Making a bootstrap see the offset charge of two capacitively coupled Josephson junctions

Superconducting islands 1 and 2 and the ground, 0, are joined by the junctions 1–2 (area 0.5) and 2–0. A junction of the default area, 1, has capacitance C and Josephson energy 0.25, in units of e²/2C. A further capacitance C joins each of 1–0 and 2–0. H = 4(n − g)ᵀc⁻¹(n − g) + V, where c is the capacitance matrix in units of C, nⱼ = −i ∂/∂φⱼ counts Cooper pairs, with no cut-off, the offset charges are g = (0.4, 0), and
  V = −0.25 cos φ₂ − 0.125 cos(φ₁ − φ₂).
Bound the ground energy E₀.

Bounds, including those on the charging energy, ε and the shift, are rounded outwards (lower ones down, upper ones up). Gaps and percentages come from the printed numbers.

Here c = [1.5, −0.5; −0.5, 2.5], so the charging energy at g = 0 is (20n₁² + 8n₁n₂ + 12n₂²)/7. With the offsets it is (100n₁² + 40n₁n₂ + 60n₂² − 80n₁ − 16n₂ + 16)/35. With uⱼ = exp(iφⱼ), n − g has the same commutators as n, so squares alone can't prove more than the ground energy at g = 0. But charges are integers, which makes each of these products P nonnegative:
  n₁(n₁ − 1), n₂(n₂ − 1), (n₁ + n₂)(n₁ + n₂ − 1), (n₁ − n₂)(n₁ − n₂ − 1)

Subtracting
  1.8n₁(n₁ − 1) + 0.3(n₁ + n₂)(n₁ + n₂ − 1)
leaves the charging energy (53n₁² + 38n₁n₂ + 99n₂² − 13n₁ − 11n₂ + 32)/70, which is at least 0.4441 for all real n. Its offset can only raise the energy, so E₀ ≥ 0.4441 + min ε, where ε is the local energy of any exp F under (53n₁² + 38n₁n₂ + 99n₂²)/70 + V. Take
  F = 0.16 cos φ₂ + 0.07 cos(φ₁ − φ₂)
  ∂₁F = −0.07 sin(φ₁ − φ₂)
  ∂₂F = −0.16 sin φ₂ + 0.07 sin(φ₁ − φ₂)
  ε = (−15465 − 8960 cos φ₁ − 16600 cos φ₂ − 7700 cos(φ₁ − φ₂) + 12672 cos 2φ₂ + 8960 cos(φ₁ − 2φ₂) + 2793 cos(2φ₁ − 2φ₂))/700000
A sum of squares proves ε ≥ −0.075, so E₀ ≥ 0.3691. On the charge states (0, −1), (0, 0), (0, 1), (1, −1), (1, 0),
  H = [92/35, −0.125, 0, 0, 0; −0.125, 16/35, −0.125, −0.0625, 0; 0, −0.125, 12/7, 0, −0.0625; 0, −0.0625, 0, 72/35, −0.125; 0, 0, −0.0625, −0.125, 36/35],
and the vector (0.06, 1, 0.1, 0.04, 0.02) gives E₀ ≤ 0.43522.

Level L imposes ⟨O†O⟩ ≥ 0 on products of up to L of V's exponentials, or up to L − 1 and one charge, and ⟨O†PO⟩ ≥ 0 on products of up to L − 1. The duals are checked exactly. The gap is the distance to the best upper bound, relative to the shift E₀(g) − E₀(0) ≈ 0.455.

L | free moments | lower bound without P | with P | gap | seconds
1 | 15 | −0.040 | 0.396 | 0.084 | 0.03
2 | 67 | −0.02044 | 0.43424 | 3.6×10⁻⁴ | 0.1
3 | 167 | −0.02034909 | 0.43440230 | 1.3×10⁻⁶ | 2

A trial state with all |nⱼ| ≤ 15 gives E₀ ≤ 0.43440287. At g = 0, the last bound without P and a similar trial state put E₀(0) in [−0.02034909, −0.02034877], so the shift lies in [0.45475107, 0.45475196].

kept at level 2 (selected cases) | lower bound | part of the full gain
no P | −0.0205 | 0%
only ⟨P⟩ ≥ 0 | 0.4276 | 98.5%
only single islands' P | 0.4341 | 99.98%
only P = n₁(n₁ − 1) | 0.4046 | 93.5%
only P = n₂(n₂ − 1) | −0.0205 | 0%
only P = (n₁ + n₂)(n₁ + n₂ − 1) | 0.1814 | 44.4%
everything | 0.4342 | 100%

The last optimum without P has ⟨n⟩ = g, and its least ⟨P⟩ is ⟨n₁(n₁ − 1)⟩ = −0.24, which no integer charge allows.

As the first offset varies:

g₁ | E₀, from level 2 and a trial state
0 | [−0.020433, −0.020348]
0.1 | [0.008003, 0.008101]
0.2 | [0.09332, 0.09344]
0.3 | [0.23546, 0.23560]